The order of the low levels of Li₂He⁶⁺ (isosceles triangle with apex angle 120°, R = 1 bohr)

Two electrons move in the continuum around fixed nuclei: Li(1) and Li(2) are each a distance R from He, at an angle of 120°, where R = 1. In atomic units Ĥ = h₁ + h₂ + 1/r₁₂, with h = −∇²/2 − 3/r_Li(1) − 2/r_He − 3/r_Li(2). Energies omit the nuclear repulsion, 2·6/1 + 9/1.732 ≈ 17.196. The point group is C2v, with Li(1) at (0, 0.87, −0.13), He at (0, 0, 0.38) and Li(2) at (0, −0.87, −0.13). Levels are numbered 1¹A₁, 2¹A₁, … in each sector. How much of their order can be proved?

Bounds are rounded outwards (lower ones down, upper ones up). Gaps come from the printed numbers.

The states of h below −2.29 are counted by the eigenvalues above 1 of its Birman–Schwinger kernel. Expanding that in 1518 Sturmians, with a bound on the rest, shows that eigenvalue number 16 is at most 0.974, so there are only 15: 7×a₁ + 4×b₂ + 3×b₁ + a₂. Gaussian orbitals |i⟩ approximate those, and 5×a₁ + 3×b₁ + 3×b₂ + a₂ more allow for correlation. Bounds on their residuals prove h ≥ Σ eᵢ|i⟩⟨i| − 2.29(1 − P), where P projects on all 27. These are the main ones used below, with their radius about the centre of charge, their mean inverse distance from each kind of centre (which shows where they sit) and their e:

orbital | √⟨r²⟩ | ⟨1/r_Li(1)⟩ | ⟨1/r_He⟩ | e
1a₁ | 0.834 | 1.55 | 1.58 | −8.934
1b₂ | 0.989 | 1.89 | 1.03 | −8.066
2a₁ | 0.951 | 1.31 | 2.00 | −6.095
1b₁ | 1.20 | 0.84 | 1.00 | −4.633
3a₁ | 1.2 | 0.95 | 0.94 | −4.493
4a₁ | 1.7 | 0.71 | 0.76 | −3.691
2b₂ | 1.5 | 0.83 | 0.86 | −3.568

Without repulsion a configuration has its bare energy, the sum of its e. A state with an electron outside P is only known to lie above −8.934 − 2.29 = −11.224, a ceiling on every bound from these orbitals. Bazley's projection restores part of the repulsion: by Cauchy–Schwarz, 1/r₁₂ is at least the operator that is (Q r₁₂ Q)⁻¹ on a set Q of configurations and 0 elsewhere, so that replacement lowers every level. Here Q holds all 729 products, and the true Ĥ in the same space gives upper bounds (14 s). Each gap is relative to the level's distance below the one-electron ion at −8.931.

level | leading configuration (uncertified) | its bare energy | lower | upper | gap
1¹A₁ | (1a₁)² 93% | −8.934 − 8.934 = −17.868 | −16.793 | −16.751 | 0.54%
1³B₂ | 1a₁ 1b₂ over 99% | −8.934 − 8.066 = −17.000 | −16.298 | −16.286 | 0.16%
1¹B₂ | 1a₁ 1b₂ 96% | −8.934 − 8.066 = −17.000 | −15.533 | −15.419 | 1.8%
2¹A₁ | (1b₂)² 83% | −8.066 − 8.066 = −16.132 | −14.984 | −14.896 | 1.5%
1³A₁ | 1a₁ 2a₁ over 99% | −8.934 − 6.095 = −15.029 | −14.152 | −14.125 | 0.52%
3¹A₁ | 1a₁ 2a₁ 87% | −8.934 − 6.095 = −15.029 | −13.708 | −13.569 | 3.0%
2³B₂ | 1b₂ 2a₁ 99% | −8.066 − 6.095 = −14.161 | −13.356 | −13.331 | 0.57%
2¹B₂ | 1b₂ 2a₁ 91% | −8.066 − 6.095 = −14.161 | −13.016 | −12.909 | 2.7%
1³B₁ | 1a₁ 1b₁ 98% | −8.934 − 4.633 = −13.567 | −12.796 | −12.780 | 0.42%
1¹B₁ | 1a₁ 1b₁ 97% | −8.934 − 4.633 = −13.567 | −12.681 | −12.645 | 0.97%
2³A₁ | 1a₁ 3a₁ 98% | −8.934 − 4.493 = −13.427 | −12.643 | −12.622 | 0.57%
4¹A₁ | 1a₁ 3a₁ 95% | −8.934 − 4.493 = −13.427 | −12.505 | −12.447 | 1.6%
3³A₁ | 1a₁ 4a₁ 98% | −8.934 − 3.691 = −12.625 | −12.015 | −11.997 | 0.59%
1¹A₂ | 1b₂ 1b₁ 77% | −8.066 − 4.633 = −12.699 | −11.992 | −11.980 | 0.39%
1³A₂ | 1b₂ 1b₁ 88% | −8.066 − 4.633 = −12.699 | −11.975 | −11.963 | 0.40%
5¹A₁ | 1a₁ 4a₁ 97% | −8.934 − 3.691 = −12.625 | −11.967 | −11.930 | 1.2%
3³B₂ | 1a₁ 2b₂ 49% | −8.934 − 3.568 = −12.502 | −11.879 | −11.858 | 0.72%
3¹B₂ | 1a₁ 2b₂ 48% | −8.934 − 3.568 = −12.502 | −11.838 | −11.789 | 1.7%
4³B₂ | 1a₁ 2b₂ 49% | −8.934 − 3.568 = −12.502 | −11.714 | −11.678 | 1.3%

The same calculation puts every other level at −11.640 or above, so exactly 10·1 + 9·3 = 37 states lie lower, counting each level's spin and spatial degeneracy. The proved order is 1¹A₁ < 1³B₂ < 1¹B₂ < 2¹A₁ < 1³A₁ < 3¹A₁ < 2³B₂ < 2¹B₂ < 1³B₁ < 1¹B₁ < 2³A₁ < 4¹A₁ < 3³A₁ < 1¹A₂ < {1³A₂, 5¹A₁} < 3³B₂ < 3¹B₂ < 4³B₂, with overlapping enclosures in braces. Repulsion puts 3³A₁ below 1³A₂, although 1a₁ 4a₁ starts 0.074 above 1b₂ 1b₁.

Separate Temple–Lehmann bounds with correlated Gaussians narrow 1¹A₁ to [−16.7544649, −16.7544070], 1³B₂ to [−16.2869528, −16.2869352] and 1¹B₂ to [−15.4277157, −15.4276734].

Where one configuration makes up at least half of both a triplet and a singlet of the same symmetry, the best of these enclosures test Hund's rule. The means are those of the pure configuration in each spin:

configuration | levels | ⟨r₁₂⟩ | ⟨1/r₁₂⟩ | singlet − triplet | lower level
1a₁ 1b₂ | 1³B₂, 1¹B₂ | 1.54, 0.789 | 0.723, 1.72 | [0.8592195, 0.8592794] | triplet
1a₁ 2a₁ | 1³A₁, 3¹A₁ | 1.25, 1.05 | 0.913, 1.44 | [0.417, 0.583] | triplet
1b₂ 2a₁ | 2³B₂, 2¹B₂ | 1.44, 1.08 | 0.830, 1.31 | [0.315, 0.447] | triplet
1a₁ 1b₁ | 1³B₁, 1¹B₁ | 1.43, 1.28 | 0.812, 0.995 | [0.099, 0.151] | triplet
1a₁ 3a₁ | 2³A₁, 4¹A₁ | 1.41, 1.30 | 0.831, 1.04 | [0.117, 0.196] | triplet
1a₁ 4a₁ | 3³A₁, 5¹A₁ | 1.79, 1.76 | 0.645, 0.738 | [0.030, 0.085] | triplet
1b₂ 1b₁ | 1³A₂, 1¹A₂ | 1.46, 1.44 | 0.795, 0.872 | [−0.029, −0.005] | singlet